Delsarte–Yudin and Cohn–Woo three-point bounds for 54 particles on the sphere S⁷ with the inverse-cube repulsion 1/r³

N = 54 classical particles lie on the unit sphere in ℝ⁸, and r is the chord between two. The energy E sums 1/r³ over all 1431 pairs, and E₀ is its minimum.

Bounds are rounded outwards (lower ones down, upper ones up). The percentages that pairs and triples leave or close come from the printed bounds.

With t = x·y = 1 − r²/2, a pair has f(t) = 1/(2 − 2t)^(3/2). The zonal polynomials of S⁷ are P₁ = t, P₂ = (8t² − 1)/7, P₃ = (10t³ − 3t)/7, P₄ = (40t⁴ − 20t² + 1)/21, P₅ = (56t⁵ − 40t³ + 5t)/21, … By the addition theorem, each structure factor S_k = 1 + (1/27) Σ_pairs P_k(t) is a sum of squares. For h = Σ c_k P_k,
E = 1458 c₀ − 27 h(1) + Σ_pairs (f − h) + 27 Σ_(k≥1) c_k S_k,
so E₀ ≥ 1458 c₀ − 27 h(1) if h ≤ f and c₁, c₂, … ≥ 0.

Where should h touch f? The uniform moments are ⟨t^j⟩ = 0, 1/8, 0, 3/80, 0, … If S₁ to S_m vanished, a particle's 53 partners would have Σ t^j = 54⟨t^j⟩ − 1 = −1, 23/4, −1, 41/40, −1, … up to j = m. Rule m, the Gauss or Radau quadrature for these sums, puts w partners at each root t of a polynomial. As f's derivatives are nonnegative, its Hermite interpolant there is an h ≤ f. Each has c_k ≥ 0, and proves E₀ ≥ 27 Σ w f. The last column is the rule's own 1 + Σ w P_(m+1)(t), which no real configuration can make negative. All entries are calculated from the unrounded t and w.
m | polynomial | t (w) | f(t) | lower bound | S_(m+1)
1 | 53t + 1 | −0.019 (53) | 0.3438 | 491 | −6.5
2 | (t + 1)(208t − 19) | −1 (5.35), 0.091 (47.65) | 0.1250, 0.4082 | 543.1 | −6.2
3 | 180t² + 28t − 19 | −0.412 (21.83), 0.256 (31.17) | 0.2108, 0.5513 | 588.17 | −0.50
4 | (t + 1)(190t² + 18t − 19) | −1 (0.44), −0.367 (23.26), 0.272 (29.3) | 0.1250, 0.2212, 0.5696 | 591.01 | 1.2
At m = 5, 50t³ + 140t² + 13t − 14 has a root outside (−1, 1). Rule 4 has S₆ = 2.6, S₇ = 0.11, S₈ = 0.85, S₉ = 0.78, S₁₀ = 1.6, and nothing negative up to k = 18, so by duality those degrees add nothing.

For an explicit h of degree 4, round the nodes to −1, −0.4, −0.4, 0.3, 0.3 (doubled where h is tangent). Calculated unrounded and shown to 5 decimals, f's divided differences are
order 0: 0.125, 0.21343, 0.21343, 0.60368, 0.60368
order 1: 0.14739, 0.22868, 0.5575, 1.2936
order 2: 0.13548, 0.46974, 1.05158
order 3: 0.25712, 0.8312
order 4: 0.4416
h = 0.125 + 0.14739(t + 1) + 0.13548(t + 1)(t + 0.4) + 0.25712(t + 1)(t + 0.4)² + 0.4416(t + 1)(t + 0.4)²(t − 0.3)
= 0.34653 + 0.52738t + 0.78377t² + 0.91952t³ + 0.4416t⁴
= 0.46106 + 0.80323 P₁ + 0.879 P₂ + 0.64366 P₃ + 0.23184 P₄.
Here f − h = (t + 1)(t + 0.4)²(t − 0.3)² f⁽⁵⁾(ξ)/120 ≥ 0, h(1) = 3.01879 and E₀ ≥ 590.7.

Could real particles follow rule 4? Call its shells A, B, C. The polynomials ℓ_a = Σ ℓ_ak P_k that are 1 on shell a and 0 on the others are 0.031 + 0.1176 P₁ + 1.0866 P₂, 0.3642 − 1.7978 P₁ − 2.1619 P₂, 0.6048 + 1.6801 P₁ + 1.0753 P₂. Sums of their products would be uniform averages, so a pair in shell c, at t, would carry 54 Σ ℓ_ak ℓ_bk P_k(t)/n_k − ℓ_a(1)δ_bc − ℓ_b(1)δ_ac triangles with the other sides a and b, where n_k = 1, 8, 35 counts harmonics. The table uses the unrounded t and ℓ, and takes each triangle on one of its sides.
ab on c | Gram determinant | count
AA on A | −4 | −0.69
AB on A | −1.869 | 2.009
AC on A | −0.529 | −1.878
BB on A | −0.539 | −7.443
BC on A | −0.009 | 28.694
CC on A | −0.297 | 2.482
BB on B | 0.497 | 6.424
BC on B | 0.73 | 15.978
CC on B | 0.662 | 12.777
CC on C | 0.818 | 18.118
The count is negative for AA on A, AC on A and BB on A. The count is positive, although a negative determinant forbids the triangle, for AB on A, BC on A and CC on A.

For three distinct particles x, y, z let u = x·y, v = x·z, p = y·z − uv and q = (1 − u²)(1 − v²). The zonal polynomials of the azimuths about x become Q₀ = 1, Q₁ = p, Q₂ = (7p² − q)/6, Q₃ = (3p³ − pq)/2, Q₄ = (33p⁴ − 18p²q + q²)/16, Q₅ = (143p⁵ − 110p³q + 15pq²)/48, … Averaged over triples, M_k[i, j] = 52⟨u^i v^j Q_k⟩ + ⟨u^(i+j) (1 − u²)^k⟩ is positive semidefinite, by the same addition theorem, and the Gram determinant requires q ≥ p². A semidefinite program adds this up to total degree D, and interval arithmetic verifies its bound.
D | moments | nearest shells t (w) with w > 0.06, uncertified | lower bound | seconds
8 | 40 | −1 (0.3), −0.81 (0.3), −0.36 (23.1), 0.27 (29.2), 0.53 (0.1) | 591.36 | 0.5
10 | 66 | −1 (0.2), −0.83 (0.7), −0.38 (19.2), −0.23 (4.3), 0.28 (28.6) | 591.75 | 0.9
12 | 101 | …, −0.87 (0.2), −0.55 (4.7), −0.31 (19.3), 0.08 (1.3), 0.28 (27.4) | 592.01 | 3.7
14 | 146 | …, −0.58 (2.8), −0.35 (19.1), −0.11 (2.4), 0.17 (3.7), 0.29 (24.7) | 592.18 | 11
16 | 203 | …, −0.4 (7.3), −0.29 (13.7), 0.05 (1.1), 0.25 (15.9), 0.31 (12) | 592.22 | 38

The best of 1000 numerical descents has, numerically, 6 kinds of site (16 + 16 + 8 + 8 + 4 + 2), with t from −1 to 0.387. Its verified energy gives 592.22 ≤ E₀ ≤ 593.81. Random positions average 740.4, so the correlation energy (the amount that the upper bound saves) is 146.6. Pairs alone leave 1.9% of the correlation energy. Triples close 12.5% of that at D = 8, 26.4% at D = 10, 35.7% at D = 12, 41.8% at D = 14 and 43.2% at D = 16, leaving 1.1%.

At D = 10 the gain over pairs (uncertified) falls to 79% without M₀, 19% without M₁, 46% without M₂ and 34% without M₃. It stays above 95% without any one of q ≥ p², M₄ and M₅. At D = 16, S₁ to S₆ are 0, 0.00045, 0, 0.042, 1.4, 2.1 in the relaxed optimum (where 0 means under 10⁻⁴) and 0, 0.0017, 0.0064, 0.073, 1.6, 1.6 in the trial. On the trial, the certificate's slack comes from penalized triangles (32%), M₃ (29%), M₂ (17%), M₄ (11%), M₁ (6%) and smaller terms (5%). No pair's slack can exceed the gap, so interval bounds on it show that a ground state has every r ≥ 0.4.